Six neutrons in the 0j15/2 shell with a delta force: bounds on the ground state

Six neutrons occupy one j = 15/2 orbit, a finite basis of 16 states. In MeV,
H = −2 n₀ − 0.49 n₂ − 0.27 n₄ − 0.18 n₆ − 0.13 n₈ − 0.09 n₁₀ − 0.06 n₁₂ − 0.04 n₁₄,
where n_J counts the pairs of angular momentum J = 0, 2, …, 14. The pair energies are those of an attractive contact force, scaled and rounded. Bound E, the lowest of the 338 levels with any total spin I.

Bounds are rounded outwards (lower ones down, upper ones up), and the certificate's collected terms down. Gaps and percentages come from the printed numbers.

⟨H⟩ depends only on the mean n_J ≥ 0, so minimizing it under any conditions that every state obeys bounds E from below. There are 6·5/2 = 15 pairs, so E ≥ 15·(−2) = −30. That minimum has n₀ = 15.

The square of the rank-k multipole operator (k = 1, …, 15) can't be negative. Recoupled into pairs, it is G_k = 6 + 2 Σ R_k(J) n_J ≥ 0, with R_k(J) = −16{15/2 15/2 J; 15/2 15/2 k} (a 6j symbol). With v particles unpaired (the seniority), the quasi-spin Casimir gives n₀ = (6 − v)(12 − v)/32. The levels divide into 1 with v = 0, 7 with v = 2, 78 with v = 4 and 252 with v = 6, so n₀ ≤ 9/4.

Of these 16 inequalities the minimum violates nine. Each step imposes the violated one that raises the bound most. Only the closest runners-up are named, and bounds come from the unrounded minima.
1. G₁₅ ≈ 6 − 2 n₀ − 1.3725 n₂ − 0.5635 n₄ − 0.1342 n₆ − 0.0175 n₈ − 0.0011 n₁₀ − 3×10⁻⁵ n₁₂ − 2×10⁻⁷ n₁₄ is −24 there. Imposing G₁₅ ≥ 0 gives E ≥ −7.3620, at n₀ ≈ 2.89 and n₈ ≈ 12.11. In its place, n₀ ≤ 9/4 would give −10.7475, G₃ (which was −24) would give −14.5714 and G₅ (which was −24) would give −14.5951.
2. Imposing n₀ ≤ 9/4 gives E ≥ −6.7048, at n₀ = 9/4, n₆ ≈ 10.95 and n₈ ≈ 1.80. In its place, G₁₃ (which was −5.9) would give −6.7109, G₁ (which was −10) would give −7.0097 and G₅ (which was −6.3) would give −7.0983.
3. G₁ = 6 − (510 n₀ + 486 n₂ + 430 n₄ + 342 n₆ + 222 n₈ + 70 n₁₀ − 114 n₁₂ − 330 n₁₄)/255 is −14.8 there. Imposing G₁ ≥ 0 gives E ≥ −6.1014, at n₀ = 9/4, n₂ ≈ 0.482, n₆ ≈ 6.24 and n₁₄ ≈ 6.02. In its place, G₁₃ (which was −7.7) would give −6.2703.
4. G₁₃ ≈ 6 − 2 n₀ + 0.4471 n₂ + 0.474 n₄ − 0.7567 n₆ − 0.5047 n₈ − 0.0927 n₁₀ − 0.0054 n₁₂ − 0.0001 n₁₄ is −3.01 there. Imposing G₁₃ ≥ 0 gives E ≥ −6.0320, at n₀ = 9/4, n₂ ≈ 0.138, n₄ ≈ 2.17, n₈ ≈ 5.13 and n₁₄ ≈ 5.32. In its place, G₇ (which was −4.4) would give −6.0799.
5. G₅ = 6 − (25194 n₀ + 9386 n₂ − 8758 n₄ − 7462 n₆ + 6738 n₈ + 4914 n₁₀ − 9438 n₁₂ + 11154 n₁₄)/12597 is −4.55 there. Imposing G₅ ≥ 0 gives E ≥ −6.0124, at n₀ = 9/4, n₄ ≈ 2.20, n₆ ≈ 1.61, n₈ ≈ 2.61, n₁₂ ≈ 1.85 and n₁₄ ≈ 4.49. In its place, G₁₁ (which was −1.0) would give −6.0124.
Now all 16 hold. For a certificate, subtract the conditions with rounded multipliers, collect terms, and give all 15 pairs the lowest coefficient:
H ≥ H − 0.27506 G₁₅ − 1.2333 (9/4 − n₀) − 0.032772 G₁ − 0.031604 G₁₃ − 0.0048559 G₅
≥ −4.840677 − 0.078117 n₀ − 0.060518 n₂ − 0.078108 n₄ − 0.078109 n₆ − 0.078109 n₈ − 0.075868 n₁₀ − 0.078109 n₁₂ − 0.078109 n₁₄
≥ −4.840677 − 15·0.078117 ≥ −6.0125. The unrounded certificate, which isn't printed, proves the stronger −6.0124.
Leaving out one group at a time, the linear program falls to −10.5168 without the odd-rank G_k, and can spare seniority or the even-rank G_k.

Trial states in this sector bound E from above. The one of seniority 0, with n_J ≈ 2.25, 0.54, 0.96, 1.39, 1.82, 2.25, 2.68, 3.11, gives E ≤ −5.9978. The best vector in 338 determinants (20 ms), with n_J ≈ 2.25, 0.53, 0.97, 1.40, 1.82, 2.24, 2.67, 3.12, gives E ≤ −5.9979. The best vector's excess of 0.0146 MeV over −6.0125 comes from the certificate's terms (multiplier times value in the unrounded state), led by 0.017599·0.531 for n₂ (64%) and 0.002249·2.24 for n₁₀ (35%).

For O of the form a†a†a† (T1) or a†a†a (T2), the three-body terms of O†O + OO† ≥ 0 cancel, which leaves 40 matrix conditions on the n_J, of size ≤ 8. Step 5 violates 19, above all T2 at rank 7/2. That one implies −57 n₀ + 77 n₂ + 68 n₄ − 22 n₆ + 16 n₈ + 94 n₁₀ − n₁₂ − 29 n₁₄ ≥ 0, where step 5 has −104, and this cut alone gives −6.0083. With all 40, a minimum (uncertified) has n_J ≈ 2.25, 0.53, 0.98, 1.40, 1.83, 2.23, 2.67, 3.12.
conditions | E ≥ | gap | time
sum rules | −30.0000 | 600% | <1 ms
linear program | −6.0124 | 0.36% | 2 ms
+ T1 | −6.0118 | 0.35% | 30 ms
+ T2 | −5.9980 | 0.0025% | 90 ms
Gaps to the upper bound are shares of the 4.0004 MeV of binding below −1.9975, the mean energy of all states. So −5.9980 ≤ E ≤ −5.9979 MeV, with the lower bound from the T2 row, whose own certificate isn't printed.

At fixed I, Σ J(J + 1) n_J is fixed too, and each spin gets its own two lower bounds and upper bound. Here are eight of them.
I | levels | linear program | + T1, T2 | E ≤
0 | 6 | −6.02 | −6.00 | −5.99
1 | 2 | −3.01 | −2.73 | −2.09
2 | 11 | −4.69 | −4.54 | −4.49
3 | 9 | −3.69 | −3.44 | −3.09
4 | 17 | −4.67 | −4.52 | −4.26
5 | 13 | −3.66 | −3.41 | −3.10
6 | 22 | −4.63 | −4.48 | −4.17
7 | 17 | −3.61 | −3.37 | −3.04
The ground state lies at or below −5.99. Run on all 30 possible spins, listed or not, the linear program proves that it has I = 0, the least bound among the rest being −4.69 at I = 2.